Bottom of the lowest band, from local energies, in an orthorhombic lattice with space group P222

A particle in the infinite continuum has H = −∇² + V, where

V = 0.4 C₁ − 0.4 C₂ + 0.3 C₃ − 0.4 C₄
C₁ = cos x
C₂ = cos y
C₃ = cos z
C₄ = sin x sin y sin z

The coordinates are the phases bᵢ·r of the cell's reciprocal basis, so ∇² = ∂x² + 1.5∂y² + 2∂z², with energies in units of ħ²b₁²/2m. Reciprocal vectors G = (h, j, l) have integer entries, and |G|² = h² + 1.5j² + 2l². Bound the least energy E₀, which is measured from V's mean.

Bounds are rounded outwards (lower ones down, upper ones up). Percentages come from the printed numbers.

Term by term V ≥ −(0.4×1 + 0.4×1 + 0.3×1 + 0.4×1) = −1.5, and subdividing the cell proves V ≥ v = −1.11. To improve on E₀ ≥ −1.11, write H = (∇ + ∇S)†·(∇ + ∇S) + ε, with S real and periodic. Here ε = V + ∇²S − |∇S|² is the local energy of exp(−S). The first term is nonnegative and annihilates exp(−S), so min ε ≤ E₀ ≤ max ε (Barta).

Build S from C₁, C₂, C₃ and C₄. Each symmetrized wave C below has −∇²C = tC, so its coefficient in ∇Cᵢ·∇Cⱼ is that in CᵢCⱼ times (tᵢ + tⱼ − t)/2.

wave | t | size at most
C₁ | 1 | 1
C₂ | 1.5 | 1
C₃ | 2 | 1
C₄ | 4.5 | 1
C₅ = cos x cos y | 2.5 | 1
C₆ = cos x cos z | 3 | 1
C₇ = cos y cos z | 3.5 | 1
C₈ = cos 2x | 4 | 1
C₉ = cos 2y | 6 | 1
C₁₀ = sin 2x sin y sin z | 7.5 | 1
C₁₁ = cos 2z | 8 | 1
C₁₂ = sin x sin 2y sin z | 9 | 1
C₁₃ = cos 2x cos 2y | 10 | 1
C₁₄ = sin x sin y sin 2z | 10.5 | 1
C₁₅ = cos 2x cos 2z | 12 | 1
C₁₆ = cos 2y cos 2z | 14 | 1
C₁₇ = cos 2x cos 2y cos 2z | 18 | 1

C₁² = 1/2 + (1/2) C₈, so |∇C₁|² = 1/2 − (1/2) C₈
C₁C₂ = C₅, so ∇C₁·∇C₂ = 0
C₁C₃ = C₆, so ∇C₁·∇C₃ = 0
C₁C₄ = (1/2) C₁₀, so ∇C₁·∇C₄ = −(1/2) C₁₀
C₂² = 1/2 + (1/2) C₉, so |∇C₂|² = 3/4 − (3/4) C₉
C₂C₃ = C₇, so ∇C₂·∇C₃ = 0
C₂C₄ = (1/2) C₁₂, so ∇C₂·∇C₄ = −(3/4) C₁₂
C₃² = 1/2 + (1/2) C₁₁, so |∇C₃|² = 1 − C₁₁
C₃C₄ = (1/2) C₁₄, so ∇C₃·∇C₄ = −C₁₄
C₄² = 1/8 − (1/8) C₈ − (1/8) C₉ − (1/8) C₁₁ + (1/8) C₁₃ + (1/8) C₁₅ + (1/8) C₁₆ − (1/8) C₁₇, so |∇C₄|² = 9/16 − (5/16) C₈ − (3/16) C₉ − (1/16) C₁₁ − (1/16) C₁₃ − (3/16) C₁₅ − (5/16) C₁₆ + (9/16) C₁₇

For S = s₁C₁ + s₂C₂ + s₃C₃ + s₄C₄, ε has mean −0.5 s₁² − 0.75 s₂² − s₃² − 0.5625 s₄², and its terms include C₁ times 0.4 − s₁, C₂ times −0.4 − 1.5 s₂, C₃ times 0.3 − 2 s₃ and C₄ times −0.4 − 4.5 s₄.

The coefficients 0.4, −4/15, 0.15 and −4/45 would make ∇²S cancel V. Tuned for a term-by-term estimate, S = 0.4 C₁ − 0.26 C₂ + 0.15 C₃ − 0.089 C₄ gives
ε = −0.1576555625 − 0.01 C₂ + 0.0005 C₄ + 0.0824753125 C₈ + 0.0521851875 C₉ − 0.0356 C₁₀ + 0.0229950625 C₁₁ + 0.03471 C₁₂ + 0.0004950625 C₁₃ − 0.0267 C₁₄ + 0.0014851875 C₁₅ + 0.0024753125 C₁₆ − 0.0044555625 C₁₇.
The waves add up to at most 0.2741 in size, so E₀ ≥ −0.432.

Tuned for the true minimum, S = 0.3 C₁ − 0.22 C₂ + 0.14 C₃ − 0.077 C₄ gives
ε = −0.1042350625 + 0.1 C₁ − 0.07 C₂ + 0.02 C₃ − 0.0535 C₄ + 0.0468528125 C₈ + 0.0374116875 C₉ − 0.0231 C₁₀ + 0.0199705625 C₁₁ + 0.02541 C₁₂ + 0.0003705625 C₁₃ − 0.02156 C₁₄ + 0.0011116875 C₁₅ + 0.0018528125 C₁₆ − 0.0033350625 C₁₇.
At (π/2, π/2, π/2), ε ≈ −0.255, and subdivision proves −0.266 ≤ ε ≤ 0.20 everywhere.

Since min ε is concave in S, it can be maximized numerically, and then proved by subdivision. The listed waves join S in order of their terms' sizes in the last ε above. The shortfall is measured from the upper end of −0.15310 ≤ E₀ ≤ −0.15309, which Ritz's method and a Schur complement give in 496 fully symmetric functions (the ground state is positive, so it has that symmetry).

waves in S | rounded coefficients of C₁, C₂, C₃, C₄ | E₀ ≥ | relative shortfall | time
C₁, C₂, C₃ and C₄ | 0.30, −0.22, 0.14, −0.077 | −0.265 | 73% | 0.1 s
+ C₈, C₉ | 0.35, −0.25, 0.13, −0.083 | −0.218 | 42% | 0.1 s
+ C₁₀, C₁₂, C₁₄ | 0.37, −0.26, 0.14, −0.088 | −0.191 | 25% | 0.2 s
+ C₅, C₆, C₇, C₁₁, C₁₃, C₁₅, C₁₆, C₁₇ | 0.37, −0.26, 0.15, −0.087 | −0.171 | 12% | 0.4 s
+ 17 more from the previous row's ε | 0.38, −0.26, 0.15, −0.089 | −0.1561 | 2.0% | 6.9 s

Add one wave to C₁, C₂, C₃ and C₄ and optimize again, for six of the 13 others. C₈ with a rounded coefficient of 0.013 gives E₀ ≥ −0.241 (removing 21% of the shortfall), C₉ with 0.0067 gives −0.246 (17%), C₁₀ with −0.0026 gives −0.262 (2.7%), C₁₁ with 0.0026 gives −0.257 (7.1%), C₁₂ with 0.0024 gives −0.261 (3.6%) and C₁₄ with −0.0018 gives −0.260 (4.5%).

Second-order perturbation theory gives −0.4²×(1/2)/1 − 0.4²×(1/2)/1.5 − 0.3²×(1/2)/2 − 0.4²×(1/8)/4.5 ≈ −0.1603, which is provably too low, by about 4.7% of |E₀|.